Bounds on the magnetization of the Hubbard model on a chain with hexagons and five sites per cell at n = 1

Spin-½ electrons move on an infinite one-dimensional lattice with sites A, B, C, D and E in each cell. Each cell's bonds, with the far end's cell offset in brackets, are of two types:
  α: A–B, C–D(1)
  β: B–E, C–E, D–E, A–E(1)
Coordination numbers are 2 for A, B, C and D, and 4 for E.

  H = −Σ_bonds t T_ij + Σ_sites (U/2) q_i²,

with T_ij = Σ_σ (c†_iσ c_jσ + h.c.) and q_i = n_i − 1. Here t = 1 and U = 2. There is n = 1 electron per site. Let m be twice the total Sᶻ per site, and e(m) the lowest energy per site at that m. How large can m be in a ground state, with and without a field term −b m?

Bounds are rounded outwards (lower ones down, upper ones up), and the lines' intercepts down; a tiny safety margin can shift even round values. Percentages come from the printed numbers, and the percentage of saturation is rounded up.

Lower bounds come from Anderson's argument. In a symmetry-averaged state equivalent terms have equal means, so one cell of H − 2bSᶻ has the same mean as any cluster operator h with the same total coefficient for each type of term. That mean is at least the lowest level of h over all particle numbers. The equivalent sites are A ~ B ~ C ~ D. The coefficients are optimized on the sites A0 B0 E0 E1, and then on A0 B0 C0 E0 B1 C1 D1 E1, there with T_ij and S_i·S_j allowed on further pairs (S_i the spin at i), in 13 s a point. Sites are named by position, so B1 is site B of cell 1. Upper bounds are from matrix-product states of bond dimension up to 56. The gap between the two is given relative to the energy 0.9446 that the lowest trial state gains over uncorrelated sites, filled at random so as to minimize just the on-site terms. These have energy 0.

At m = 1/5, with sites numbered from 1 as listed, the coefficients on four sites, at b = 0.81, round to
  h = −2 T_12 − 4(T_14 + T_23)/2 + 4(q_1² + q_2²)/2 + (q_3² + q_4²)/2 − 6.48(Sᶻ_1 + Sᶻ_2)/2 − 1.62(Sᶻ_3 + Sᶻ_4)/2.
With 0, 1, 2, … electrons the lowest levels are about 5.00, −1.35, −4.65, −6.50, −7.145, −6.50, −4.65, −1.35, 5.00. The proved minimum gives e ≥ [−7.1454 + 0.81]/5 ≥ −1.2671.

At m = 13/15, the coefficients on four sites, at b = 1.89, round to
  h = −2 T_12 − 4(T_14 + T_23)/2 + 4(q_1² + q_2²)/2 + (q_3² + q_4²)/2 − 15.12(Sᶻ_1 + Sᶻ_2)/2 − 3.78(Sᶻ_3 + Sᶻ_4)/2.
The levels are about 5.00, −3.36, −8.29, −9.15, −9.450, −9.15, −8.29, −3.36, 5.00. The proved minimum gives e ≥ [−9.4501 + 1.89 × 13/3]/5 ≥ −0.2521. A separate certificate, not shown, has less rounded coefficients, and its own minimum over all particle numbers gives −0.2515.

The table's other lower bounds, including all those on 8 sites, come from separate certificates that are not shown. Unless stated otherwise, what follows uses the better lower bound in each row. Full polarization is m = 1. Each certificate holds at every m, as a line of slope b below e(m).
m | lower bound, 4 sites | lower bound, 8 sites | upper bound | gap | the better bound's line
0 | −1.3474 | −0.9958 | −0.9446 | 5.4% | −0.9958
1/5 | −1.2671 | −0.9247 | −0.8614 | 6.7% | −1.0569 + 0.661m
2/5 | −1.0264 | −0.7893 | −0.7365 | 5.6% | −1.0633 + 0.685m
3/5 | −0.7458 | −0.6312 | −0.6069 | 2.6% | −1.3422 + 1.185m
4/5 | −0.3773 | −0.3549 | −0.3311 | 2.5% | −1.7733 + 1.773m
13/15 | −0.2515 | −0.2366 | −0.2242 | 1.3% | −1.7741 + 1.774m
The fully polarized state is a single product state, with e(1) = 0 exactly.

Without a field, no line may lie above a trial energy at the ground state's m. Here the state with m = 0 reaches −0.9446, so m ≤ (−0.9446 + 1.0569)/0.661 ≤ 0.17. That is 17% of saturation at most. The lattice is bipartite with equal sublattices and half filled, so by Lieb's theorem finite periodic samples of even length have singlet ground states. By convexity and spin reversal e(0) is the minimum, so full polarization costs at least 0.0000 + 0.9446 = 0.9446 and at most 0.0000 + 0.9958 = 0.9958 per site. To beat the state with m = 13/15, saturation needs b ≥ (0.0000 + 0.2242)/(2/15) ≥ 1.681.

In a field, m minimizes e − bm. A line a + sm and a trial value Φ of e − bm then require a + (s − b)m ≤ Φ.
  At b = 0.4 the state with m = 0 reaches −0.9446, so m ≤ (−0.9446 + 1.0633)/(0.685 − 0.4) ≤ 0.42.
  At b = 0.7 the state with m = 3/5 reaches −1.0269, so m ≥ (−1.0269 + 0.9958)/(0 − 0.7) ≥ 0.04 and m ≤ (−1.0269 + 1.3422)/(1.185 − 0.7) ≤ 0.66.
  At b = 1.1 the state with m = 3/5 reaches −1.2669, so m ≥ (−1.2669 + 1.0633)/(0.685 − 1.1) ≥ 0.49 and m ≤ (−1.2669 + 1.7733)/(1.773 − 1.1) ≤ 0.76.
  At b = 1.4 the state with m = 4/5 reaches −1.4511, so m ≥ (−1.4511 + 1.0633)/(0.685 − 1.4) ≥ 0.54 and m ≤ (−1.4511 + 1.7741)/(1.774 − 1.4) ≤ 0.87.

Convexity also brackets the field that holds a given m between chords:
  m = 1/5: b ≥ (−0.9247 + 0.9446)/0.2 ≥ 0.09 and b ≤ (−0.6069 + 0.9247)/0.4 ≤ 0.80
  m = 2/5: b ≥ (−0.7893 + 0.9446)/0.4 ≥ 0.38 and b ≤ (−0.6069 + 0.7893)/0.2 ≤ 0.92
  m = 3/5: b ≥ (−0.6312 + 0.8614)/0.4 ≥ 0.57 and b ≤ (−0.3311 + 0.6312)/0.2 ≤ 1.51
  m = 4/5: b ≥ (−0.3549 + 0.6069)/0.2 ≥ 1.26 and b ≤ (0.0000 + 0.3549)/0.2 ≤ 1.78
  m = 13/15: b ≥ (−0.2366 + 0.3311)/(1/15) ≥ 1.41 and b ≤ (0.0000 + 0.2366)/(2/15) ≤ 1.78